Free fermions in disguise: an open chain of seven spins with multi-spin terms

Each site has a spin ½ with Pauli matrices X, Y, Z, and a string is a product of these. Enclose the lowest eigenvalue E₀ of
  (a) H = −X₁ − 2Z₁X₂ − 3Z₁Z₂X₃ − Z₁Z₂Z₃X₄ − 3Z₃Z₄X₅ − 2Z₄Z₅X₆ − 2Z₄Z₅Z₆X₇
  (b) H = −2X₁ − 2Z₁X₂ − 2Z₁Z₂X₃ − 2Z₁Z₂Z₃X₄ − Z₃Z₄X₅ − Z₄Z₅X₆ − Z₄Z₅Z₆X₇
  (c) H = −3X₁ − 3Z₁X₂ − Z₁Z₂X₃ − Z₁Z₂Z₃X₄ − 2Z₃Z₄X₅ − Z₄Z₅X₆ − Z₄Z₅Z₆X₇
  (d) H = −2X₁ − 2Z₁X₂ − 2Z₁Z₂X₃ − Z₁Z₂Z₃X₄ − 2Z₃Z₄X₅ − Z₄Z₅X₆ − Z₄Z₅Z₆X₇

Bounds, including intermediate ones, are rounded outwards (lower ones down, upper ones up). Percentages come from the rounded numbers as printed.

(a) A sum Σ aP of mutually anticommuting strings squares to Σ a², so it is at least −√(Σ a²). Splitting the terms into such groups,
  −X₁ − 2Z₁X₂ − 3Z₁Z₂X₃ ≥ −√(1 + 4 + 9) = −√14
  −Z₁Z₂Z₃X₄ − 3Z₃Z₄X₅ − 2Z₄Z₅X₆ − 2Z₄Z₅Z₆X₇ ≥ −√(1 + 9 + 4 + 4) = −3√2
and E₀ ≥ −3√2 − √14 ≥ −7.9843.

Among earlier terms, the j-th anticommutes with just those from number k on, where k = 1, 1, 1, 3, 4, 4 for j = 2 to 7. As k never falls, the anticommutation graph is a unit interval graph, with no claw and no chordless cycle beyond triangles. By the theorem of Fendley and of Elman, Chapman and Flammia, the levels are then all the sums Σ ±ε, where the 1/ε² are the roots of Q(u), the sum over commuting subsets of terms of Π(−u·coefficient²). Let Qⱼ be Q for the first j terms. A subset either omits the j-th term or omits its neighbours. From Q₀ = 1,
  Q₁ = Q₀ − uQ₀ = 1 − u
  Q₂ = Q₁ − 4uQ₀ = 1 − 5u
  Q₃ = Q₂ − 9uQ₀ = 1 − 14u
  Q₄ = Q₃ − uQ₀ = 1 − 15u
  Q₅ = Q₄ − 9uQ₂ = 1 − 24u + 45u²
  Q₆ = Q₅ − 4uQ₃ = 1 − 28u + 101u²
  Q₇ = Q₆ − 4uQ₃ = 1 − 32u + 157u²
So x = ε² is a root of x² − 32x + 157:
  ε² = 16 − 3√11, so 2.459 < ε < 2.46
  ε² = 16 + 3√11, so 5.094 < ε < 5.095

Hence E₀ ≥ −2.46 − 5.095 = −7.555 and E₀ ≤ −7.553, with a gap of at least 4.918 to the next distinct level. Numerically (uncertified) E₀ ≈ −7.5538, so the first bound was 5.7% too low.

(b) Grouping the terms,
  −2X₁ − 2Z₁X₂ − 2Z₁Z₂X₃ − 2Z₁Z₂Z₃X₄ ≥ −√(4 + 4 + 4 + 4) = −4
  −Z₃Z₄X₅ − Z₄Z₅X₆ − Z₄Z₅Z₆X₇ ≥ −√(1 + 1 + 1) = −√3
and E₀ ≥ −4 − √3 ≥ −5.7321.

From Q₀ = 1,
  Q₁ = Q₀ − 4uQ₀ = 1 − 4u
  Q₂ = Q₁ − 4uQ₀ = 1 − 8u
  Q₃ = Q₂ − 4uQ₀ = 1 − 12u
  Q₄ = Q₃ − 4uQ₀ = 1 − 16u
  Q₅ = Q₄ − uQ₂ = 1 − 17u + 8u²
  Q₆ = Q₅ − uQ₃ = 1 − 18u + 20u²
  Q₇ = Q₆ − uQ₃ = 1 − 19u + 32u²
So x = ε² is a root of x² − 19x + 32:
  ε² = 19/2 − √233/2, so 1.366 < ε < 1.367
  ε² = 19/2 + √233/2, so 4.139 < ε < 4.14

Hence E₀ ≥ −1.367 − 4.14 = −5.507 and E₀ ≤ −5.505, with a gap of at least 2.732 to the next distinct level. Numerically E₀ ≈ −5.5058, so the first bound was 4.1% too low.

(c) Grouping the terms,
  −3X₁ − 3Z₁X₂ − Z₁Z₂X₃ − Z₁Z₂Z₃X₄ ≥ −√(9 + 9 + 1 + 1) = −2√5
  −2Z₃Z₄X₅ − Z₄Z₅X₆ − Z₄Z₅Z₆X₇ ≥ −√(4 + 1 + 1) = −√6
and E₀ ≥ −2√5 − √6 ≥ −6.9217.

From Q₀ = 1,
  Q₁ = Q₀ − 9uQ₀ = 1 − 9u
  Q₂ = Q₁ − 9uQ₀ = 1 − 18u
  Q₃ = Q₂ − uQ₀ = 1 − 19u
  Q₄ = Q₃ − uQ₀ = 1 − 20u
  Q₅ = Q₄ − 4uQ₂ = 1 − 24u + 72u²
  Q₆ = Q₅ − uQ₃ = 1 − 25u + 91u²
  Q₇ = Q₆ − uQ₃ = 1 − 26u + 110u²
So x = ε² is a root of x² − 26x + 110:
  ε² = 13 − √59, so 2.306 < ε < 2.307
  ε² = 13 + √59, so 4.547 < ε < 4.548

Hence E₀ ≥ −2.307 − 4.548 = −6.855 and E₀ ≤ −6.853, with a gap of at least 4.612 to the next distinct level. Numerically E₀ ≈ −6.8539, so the first bound was 0.99% too low.

(d) Grouping the terms,
  −2X₁ − 2Z₁X₂ − 2Z₁Z₂X₃ − Z₁Z₂Z₃X₄ ≥ −√(4 + 4 + 4 + 1) = −√13
  −2Z₃Z₄X₅ − Z₄Z₅X₆ − Z₄Z₅Z₆X₇ ≥ −√(4 + 1 + 1) = −√6
and E₀ ≥ −√6 − √13 ≥ −6.0551.

From Q₀ = 1,
  Q₁ = Q₀ − 4uQ₀ = 1 − 4u
  Q₂ = Q₁ − 4uQ₀ = 1 − 8u
  Q₃ = Q₂ − 4uQ₀ = 1 − 12u
  Q₄ = Q₃ − uQ₀ = 1 − 13u
  Q₅ = Q₄ − 4uQ₂ = 1 − 17u + 32u²
  Q₆ = Q₅ − uQ₃ = 1 − 18u + 44u²
  Q₇ = Q₆ − uQ₃ = 1 − 19u + 56u²
So x = ε² is a root of x² − 19x + 56:
  ε² = 19/2 − √137/2, so 1.909 < ε < 1.91
  ε² = 19/2 + √137/2, so 3.918 < ε < 3.919

Hence E₀ ≥ −1.91 − 3.919 = −5.829 and E₀ ≤ −5.827, with a gap of at least 3.818 to the next distinct level. Numerically E₀ ≈ −5.8281, so the first bound was 3.9% too low.